Four spin-polarized electrons on Haldane's sphere at 2l = 9 with Coulomb repulsion in the n = 1 level

N = 4 spin-polarized electrons share the 10 orbitals of one Landau level on a sphere, a finite shell with l = 9/2. That is the value 2l = 2 N + 1 of the anti-Pfaffian ν = 1/2 state. With n_m the number of pairs of angular momentum 2l − m (m odd), and Haldane's pseudopotentials V_m as coefficients,
H = 0.5606 n₁ + 0.4653 n₃ + 0.3652 n₅ + 0.329 n₇ + 0.3166 n₉.
These are the rounded values for 1/r (in units of e²/εℓ) in the n = 1 Landau level, with r the chord in magnetic lengths ℓ and radius √(7/2). There is no neutralizing background. Bound the ground-state energy E.

Bounds are rounded outwards (lower ones down, upper ones up), and the certificate's constant down. Gaps come from the printed numbers, and the shares of the excess are rounded to sum to 100%.

The 5 numbers n_m ≥ 0 sum to 6. Spread evenly over the pair states they give 2.7770, the mean energy of all 210 states. The occupations 1100000011 of the L_z orbitals give E ≤ 2.5883. An unrestricted determinant (50 ms) gives E ≤ 2.5883. The best vector in 18 occupation states (9 ms) gives E ≤ 2.5078. Gaps to the best upper bound are given as shares of the 0.2692 gained below that mean.

Minimizing ⟨H⟩ over mean n_m, under conditions that every state obeys, bounds E from below. The rank-k density multipole has the square G_k = 4 + 2 Σ R_k(m) n_m ≥ 0, where the 6j symbol in R_k(m) = 10(−1)^m{9/2 9/2 9−m; 9/2 9/2 k} makes it a polynomial in x = (9 − m)(10 − m)/49.5 − 1: R₁ = x, R₂ = (99 x² + 2 x − 33)/64.
With G₁ alone, the minimum 2.4843 has n₁ = 1.5 and n₅ = 4.5, where R₁ ≈ 0.455, −0.596 and G₁ = 0. Dually, with rounded multipliers, every V_m ≥ 0.4760 + 0.1860 R₁, and Σ R_k n_m ≥ −2, so E ≥ 6·0.4760 − 2·0.1860 ≥ 2.4840.
With G₁, …, G₄ alone, the minimum 2.4935 has n₁ ≈ 1.63, n₅ ≈ 4.02 and n₉ ≈ 0.349, where R₄ ≈ −0.434, −0.408, 1.000 and G₁ = G₄ = 0. Dually, again with rounded multipliers, every V_m ≥ 0.4840 + 0.1865 R₁ + 0.0190 R₄, so E ≥ 6·0.4840 − 2·0.2055 ≥ 2.4930.
Each row gives the bound, and the multipole that its minimum violates most, both from unrounded n_m.
conditions | E ≥ | gap | worst multipole | time
G_k, k ≤ 1 | 2.4843 | 8.7% | G₄ = −0.98 | <1 ms
G_k, k ≤ 2 | 2.4843 | 8.7% | G₄ = −0.98 | <1 ms
G_k, k ≤ 3 | 2.4843 | 8.7% | G₄ = −0.98 | <1 ms
G_k, k ≤ 4 | 2.4935 | 5.3% | all ≥ 0 | <1 ms
Onsager's choice, subtracting the potential's own multipole expansion, gives 1.9164 (gap 220%).

A rounded certificate for the full linear program subtracts
0.093 G₁ + 0.009 G₄
from H, leaving the constant −0.40800 and pair energies ≥ 0.48339. So E ≥ 6·0.48339 − 0.40800 ≥ 2.4923. The best trial state's excess of 0.0155 over that sits, by unrounded values, in G₄ (82%), n₃ (8%), n₉ (5%) and n₁ (5%). The unrounded certificate, which isn't printed, proves the stronger 2.4935.

For cubic O, O†O + OO† has no three-body part, so it constrains the n_m too. Its positivity for O = a†a†a† (T1: 9 blocks up to 2×2, 20 ms) gives 2.4940 (gap 5.1%). Adding O = a†a†a (T2: 13 blocks up to 5×5, 40 ms) gives 2.5062 (gap 0.59%). In all, 2.5062 ≤ E ≤ 2.5078, with the lower bound from the run with T2, whose own certificate isn't printed.

The mean n_m at each optimum, and the structure factor from all the unrounded n_m (uncertified):
m | x | spread evenly | linear program | + T1, T2 | best trial
1 | 0.45 | 2.27 | 1.63 | 1.48 | 1.56
3 | −0.15 | 1.73 | 0 | 0.50 | 0.41
5 | −0.60 | 1.20 | 4.02 | 3.52 | 3.41
7 | −0.88 | 0.67 | 0 | 0.00 | 0.01
9 | −1.00 | 0.13 | 0.35 | 0.50 | 0.61
G_k/4 for k = 1, …, 9, linear program: 0, 1.06, 1.24, 0, 0.67, 1.87, 0.29, 0.30, 0.57.
+ T1, T2: 0.00, 1.02, 1.15, 0.30, 0.58, 1.75, 0.21, 0.46, 0.53.
Best trial: 0.00, 1.09, 1.04, 0.35, 0.52, 1.80, 0.18, 0.54, 0.48.

Adding ⟨H⟩ ≤ 2.5078 and extremizing each quantity proves that every ground state has 1.30 ≤ ⟨n₁⟩ ≤ 1.71, 0.20 ≤ ⟨n₃⟩ ≤ 0.79, 6.45 ≤ ⟨G₆⟩ ≤ 7.53 and G₁ ≤ 0.0175. As L(L + 1) = 24.75 G₁, its angular momentum is L = 0, out of a possible 12.